Inner projections for a two-electron quantum dot

Two electrons in ℝ² have H = ½(p₁² + p₂² + r₁² + r₂²) + V in oscillator units, with V = 1/r at distance r. In effective atomic units that is ω = 1. E is the lowest level with relative angular momentum 2 (a singlet) and an unexcited centre of mass.

Bounds are rounded outwards (lower ones down, upper ones up). Gaps come from the printed numbers.

Write the state as f(r) times the free r² exp(−r²/4). On f, H = 4 + K + V, and means ⟨…⟩ have the weight r⁵ exp(−r²/2). Here Krᵏ = k rᵏ − k(k + 4) rᵏ⁻², so Kr = −5/r + r and Kr² = −12 + 2r². Its levels are 0, 2, 4, … ⟨Krᵏ⟩ = 0 and ⟨r⟩ = μ = (15/8)√(π/2) ≈ 2.349964 give ⟨r⁻¹⟩ = (1/5)μ, ⟨r²⟩ = 6, ⟨r³⟩ = 7μ, ⟨r⁴⟩ = 48 and ⟨r⁵⟩ = 63μ.

Schwarz's inequality gives V ≥ |g⟩⟨g|/⟨g²/V⟩ for any g. Choosing g = (K − ε)f makes this weaker repulsion solvable: it lifts as many of K's levels above ε as the quadratic form G = ⟨fg⟩ + ⟨g²/V⟩ has negative directions. Try f = 1 + (1/5)r, with Kf = −1/r + (1/5)r and 1/V = r:
⟨f²⟩ = ⟨1 + (2/5)r + (1/25)r²⟩ = 1 + (2/5)μ + 6/25 = 31/25 + (2/5)μ
⟨f Kf⟩ = ⟨−1/r − 1/5 + (1/5)r + (1/25)r²⟩ = −(1/5)μ − 1/5 + (1/5)μ + 6/25 = 1/25
⟨rf²⟩ = ⟨r + (2/5)r² + (1/25)r³⟩ = μ + 12/5 + (7/25)μ = 12/5 + (32/25)μ
⟨rf Kf⟩ = ⟨−1 − (1/5)r + (1/5)r² + (1/25)r³⟩ = −1 − (1/5)μ + 6/5 + (7/25)μ = 1/5 + (2/25)μ
⟨r(Kf)²⟩ = ⟨1/r − (2/5)r + (1/25)r³⟩ = (1/5)μ − (2/5)μ + (7/25)μ = (2/25)μ.
So G ≈ 0.22800 − 2.9560ε + 5.4080ε², negative from 0.093 to 0.454. Hence E − 4 ≥ 0.453. This f has the exact cusp, so (K + V)f = 1/5 + (1/5)r, with mean 0.46055 and variance 0.00257. Temple's bound with the free level 2 is 0.458.

At ε = 0.459, one level must be lifted:
f = 1 + 0.17r − 0.0076r²
g = −0.85/r − 0.3678 + 0.09197r − 0.0117116r²
⟨fg⟩ ≈ ⟨−0.85/r − 0.5123 + 0.035904r + 0.00671858r² − 0.00268994r³ + 0.0000890082r⁴⟩ ≈ −0.827086
⟨g²/V⟩ ≈ ⟨0.7225/r + 0.62526 − 0.0210722r − 0.0477434r² + 0.0170735r³ − 0.00215423r⁴ + 0.000137162r⁵⟩ ≈ 0.826609.
G ≈ −0.000477 < 0, so E − 4 ≥ 0.459. Bazley's projection on 1, 2, 4, 8 and 16 of K's eigenfunctions gives 0.425, 0.4501, 0.4571, 0.45884 and 0.459205.

Building f from the first n of 1, r, r², …, with Rayleigh–Ritz in the same, encloses E − 4. Gaps are relative to V's shift of this level, about 0.459.
n | lower | upper | gap | time
2 | 0.45876 | 0.45936 | 0.13% | 7 ms
3 | 0.459272 | 0.459293 | 0.0046% | 8 ms
4 | 0.45929045 | 0.45929143 | 0.00021% | 10 ms
6 | 0.4592913747 | 0.4592913785 | 8.3×10⁻⁷% | 20 ms
So 4.4592913747 ≤ E ≤ 4.4592913785.